A Schur complement for the quantum dimer model on an open ladder of five rungs

The bonds ⟨ij⟩ are 1–2, 1–3, 2–4, 3–4, 3–5, 4–6, 5–6, 5–7, 6–8, 7–8, 7–9, 8–10, 9–10. The states are the coverings of all sites by disjoint bonds. Each way of re-pairing two dimers has amplitude −t, and adds v to the energy of the covering that allows it. Enclose the lowest eigenvalue E₀ for
  (a) t = 3; v = −2
  (b) t = 3; v = −4
  (c) t = 2; v = −1

Bounds, including intermediate ones, are rounded outwards (lower ones down, upper ones up). Percentages come from the rounded numbers as printed.

(a) No off-diagonal element is positive, so by Perron–Frobenius some ground state is nonnegative and has every symmetry. Up to the site permutations (1 9)(2 10)(3 7)(4 8) and (1 10)(2 9)(3 8)(4 7)(5 6), the amplitudes (with their weights) are ψ₁ on [1–2 3–4 5–6 7–8 9–10] (1), ψ₂ on [1–2 3–4 5–6 7–9 8–10] (2), ψ₃ on [1–2 3–4 5–7 6–8 9–10] (2), ψ₄ on [1–2 3–5 4–6 7–9 8–10] (2), ψ₅ on [1–3 2–4 5–6 7–9 8–10] (1). The weight w counts the configurations that share an amplitude. H is symmetric for the squared norm Σ wψ², and ⟨H⟩ = Σ wψ(Hψ)/Σ wψ². On the amplitudes, H acts as
  (Hψ)₁ = −8ψ₁ − 6ψ₂ − 6ψ₃
  (Hψ)₂ = −3ψ₁ − 6ψ₂ − 3ψ₄ − 3ψ₅
  (Hψ)₃ = −3ψ₁ − 4ψ₃ − 3ψ₄
  (Hψ)₄ = −3ψ₂ − 3ψ₃ − 4ψ₄
  (Hψ)₅ = −6ψ₂ − 4ψ₅

Single out ψ₁, which has the lowest diagonal entry. Call its index a, and write Hₐₖ for the coefficient of ψₖ in (Hψ)ₐ. The block Q of the other amplitudes has no positive off-diagonal element. So for any positive vector u, it exceeds the diagonal matrix of the ratios dₖ = (Qu)ₖ/uₖ by a sum of squares. Eliminating those amplitudes then proves H ≥ E, if E is below every dₖ and Σₖ HₐₖHₖₐ/(dₖ − E) ≤ Hₐₐ − E. With u = (1, …, 1) the ratios are −12, −7, −10, −10, and E = −15.47 passes:
  18/(−12 + 15.47) + 18/(−7 + 15.47) ≤ 7.3125 ≤ −8 + 15.47 = 7.47.

With u = (6, 4, 3, 4) the ratios are −19/2, −25/4, −14, −13, and E = −14.15 passes:
  18/(−19/2 + 14.15) + 18/(−25/4 + 14.15) ≤ 6.1495 ≤ −8 + 14.15 = 6.15.

For an upper bound, ψ = (13, 8, 5, 4, 5) has Hψ = (−182, −114, −71, −55, −68) and ⟨H⟩ = (−2366 − 1824 − 710 − 440 − 340)/(169 + 128 + 50 + 32 + 25) = −1420/101 ≤ −14.0594. Second-order perturbation theory, Hₐₐ − Σₖ HₐₖHₖₐ/(Hₖₖ − Hₐₐ), gives −8 − 9 − 9/2 = −21.5, provably too low.

Hence −14.15 ≤ E₀ ≤ −14.0594, a gap of 1.5% of the trial energy's depth below the best unsymmetrized configuration (at −8). Numerically (uncertified) E₀ ≈ −14.0618, so the lower bound has 97% of the slack.

(b) Now
  (Hψ)₁ = −16ψ₁ − 6ψ₂ − 6ψ₃
  (Hψ)₂ = −3ψ₁ − 12ψ₂ − 3ψ₄ − 3ψ₅
  (Hψ)₃ = −3ψ₁ − 8ψ₃ − 3ψ₄
  (Hψ)₄ = −3ψ₂ − 3ψ₃ − 8ψ₄
  (Hψ)₅ = −6ψ₂ − 8ψ₅

Single out ψ₁. With u = (1, …, 1) the ratios are −18, −11, −14, −14, and E = −22.14 passes:
  18/(−18 + 22.14) + 18/(−11 + 22.14) ≤ 5.9637 ≤ −16 + 22.14 = 6.14.

With u = (5, 3, 2, 3) the ratios are −15, −10, −20, −18, and E = −20.79 passes:
  18/(−15 + 20.79) + 18/(−10 + 20.79) ≤ 4.7771 ≤ −16 + 20.79 = 4.79.

For an upper bound, ψ = (21, 10, 6, 4, 5) has Hψ = (−432, −210, −123, −80, −100) and ⟨H⟩ = (−9072 − 4200 − 1476 − 640 − 500)/(441 + 200 + 72 + 32 + 25) = −7944/385 ≤ −20.6337. Second-order perturbation theory gives −16 − 9/2 − 9/4 = −22.75, provably too low.

Hence −20.79 ≤ E₀ ≤ −20.6337, a gap of 3.4% of the trial energy's depth below the best unsymmetrized configuration (at −16). Numerically E₀ ≈ −20.6385, so the lower bound has 97% of the slack.

(c) Now
  (Hψ)₁ = −4ψ₁ − 4ψ₂ − 4ψ₃
  (Hψ)₂ = −2ψ₁ − 3ψ₂ − 2ψ₄ − 2ψ₅
  (Hψ)₃ = −2ψ₁ − 2ψ₃ − 2ψ₄
  (Hψ)₄ = −2ψ₂ − 2ψ₃ − 2ψ₄
  (Hψ)₅ = −4ψ₂ − 2ψ₅

Single out ψ₁. With u = (1, …, 1) the ratios are −7, −4, −6, −6, and E = −9.24 passes:
  8/(−7 + 9.24) + 8/(−4 + 9.24) ≤ 5.0982 ≤ −4 + 9.24 = 5.24.

With u = (25, 16, 13, 16) the ratios are −133/25, −29/8, −108/13, −33/4, and E = −8.35 passes:
  8/(−133/25 + 8.35) + 8/(−29/8 + 8.35) ≤ 4.3334 ≤ −4 + 8.35 = 4.35.

For an upper bound, ψ = (9, 6, 4, 3, 4) has Hψ = (−76, −50, −32, −26, −32) and ⟨H⟩ = (−684 − 600 − 256 − 156 − 128)/(81 + 72 + 32 + 18 + 16) = −608/73 ≤ −8.3287. Second-order perturbation theory gives −4 − 8 − 4 = −16, provably too low.

Hence −8.35 ≤ E₀ ≤ −8.3287, a gap of 0.49% of the trial energy's depth below the best unsymmetrized configuration (at −4). Numerically E₀ ≈ −8.3333, so the lower bound has 78% of the slack.